Bounds on the spread of a 3a₁′ hole in InH₃

InH₃ is trigonal planar, in the yz plane with one bond along z. It has In–H = 1.74 Å. Ĥ is the Coulomb Hamiltonian of 6 electrons (18 more are frozen) in 9 orbitals: 3a₁′² 3e′⁴ of Hartree–Fock (RHF) in def2-TZVP (whose core potential replaces a further 28 electrons, not counted in the labels), and the span of their 6 most occupied MP2 natural virtuals. Its rounded integrals define a finite-basis problem, not the continuum one. Energies are in eV, with totals counted from E(RHF) = −190.914 Eh. The Fock levels are 3a₁′ −15.20, 3e′ −11.02, 2a₂″ 6.45, 4a₁′ 8.87, 4e′ 12.30 and 5e′ 16.51. Percentages are uncertified weights of vectors in excitations i → a of the RHF determinant (only the largest are listed).

ψ is the lowest of 782 ¹A₁ states (in C₂v). An electron is suddenly removed from 3a₁′. Bound the probability F(t) that the ion is left less than t above ψ, from k Lanczos steps on the normalized hole state. Their diagonal and off-diagonal elements a_k and b_k are fixed by its first 2k energy moments (ψ comes from an untimed, verified diagonalization). Bounds are rounded outwards. Widths are taken from the printed bounds; other table entries, intermediate steps and diagnostics use unrounded values.

The 3a₁′ spin orbital has occupation 0.9895, and its hole spreads over 595 ²A₁ states with mean a₁ = 15.517, against Koopmans' 15.20. The variance, b₁² = 3.986², is 40% 3a₁′ 3e′ → 5e′, 26% 3e′² → 4e′ and 26% 3e′² → 4a₁′. By Cantelli, F(12) ≤ 3.986²/(3.986² + 3.517²) ≈ 0.563 and F(24) ≥ 8.483²/(3.986² + 8.483²) ≈ 0.819.

With a₂ = 31.105 and b₂ = 8.855, the orthonormal polynomials at t = 18 are p₁ = 2.483/3.986 = 0.6229 and p₂ = (−13.105×0.6229 − 3.986)/8.855 = −1.3720. So a line at 18 can hold at most 1/(1 + 0.6229² + 1.3720²) ≈ 0.306. It does so when the Lanczos matrix is extended to 3×3 with the diagonal element 18 − 8.855×0.6229/(−1.3720) ≈ 22.0, which gives the rounded weights 0.6695 at 13.6, 0.3057 at 18 and 0.0248 at 37.1. By the Chebyshev–Markov–Stieltjes inequalities, its weight below t, without and with that line, encloses the true one: F(18) is in [0.669, 0.976]. No gap is needed.

The chain goes on with (a, b) = (37.6, 12.3), (52.4, 12.9), …, and 32 steps take 9 ms. The table bounds F(t), and its last row the most that any cell of a fine partition of the energy axis can hold:
t | k = 1 | k = 2 | k = 4 | k = 8 | k = 16 | k = 32
12 | [0, 0.563] | [0, 0.258] | [0, 0.022] | [0, 0.001] | [0, 0.001] | [0, 0.001]
14 | [0, 0.874] | [0, 0.816] | [0, 0.630] | [0, 0.012] | [0, 0.001] | [0, 0.001]
15 | [0, 0.984] | [0.023, 0.965] | [0.546, 0.908] | [0.887, 0.890] | [0.889, 0.890] | [0.889, 0.890]
16 | [0.014, 1] | [0.278, 0.971] | [0.790, 0.911] | [0.889, 0.891] | [0.889, 0.890] | [0.889, 0.890]
17 | [0.121, 1] | [0.523, 0.974] | [0.842, 0.915] | [0.889, 0.891] | [0.889, 0.890] | [0.889, 0.890]
18 | [0.279, 1] | [0.669, 0.976] | [0.861, 0.920] | [0.889, 0.891] | [0.889, 0.890] | [0.889, 0.890]
20 | [0.558, 1] | [0.804, 0.980] | [0.877, 0.935] | [0.889, 0.892] | [0.889, 0.890] | [0.889, 0.890]
24 | [0.819, 1] | [0.890, 0.989] | [0.894, 0.986] | [0.938, 0.981] | [0.974, 0.976] | [0.974, 0.976]
any one line | ≤ 1 | ≤ 0.96 | ≤ 0.91 | ≤ 0.89 | ≤ 0.89 | ≤ 0.89

Diagonalization (uncertified) finds the main lines 0.89 at 14.26 (86% 3a₁′ hole), 0.085 at 23.06 (44% 3e′² → 4a₁′), 0.0083 at 28.11 (41% 3a₁′ 3e′ → 4e′) and 0.012 at 37.56 (72% 3a₁′ 3e′ → 5e′). By k = 32, at least 11% of the 3a₁′ hole is provably outside its strongest line.

For each hole, the same bounds on F at a window's two ends bound the weight in it:
hole | occupation | a₁ | b₁ | k | heaviest Ritz line | window | weight in it
3a₁′ | 0.990 | 15.52 | 3.99 | 32 | 0.890 at 14.26 | 12 to 16 | [0.889, 0.890]
3e′ | 0.983 | 11.51 | 4.45 | 32 | 0.935 at 10.39 | 8 to 12 | [0.934, 0.935]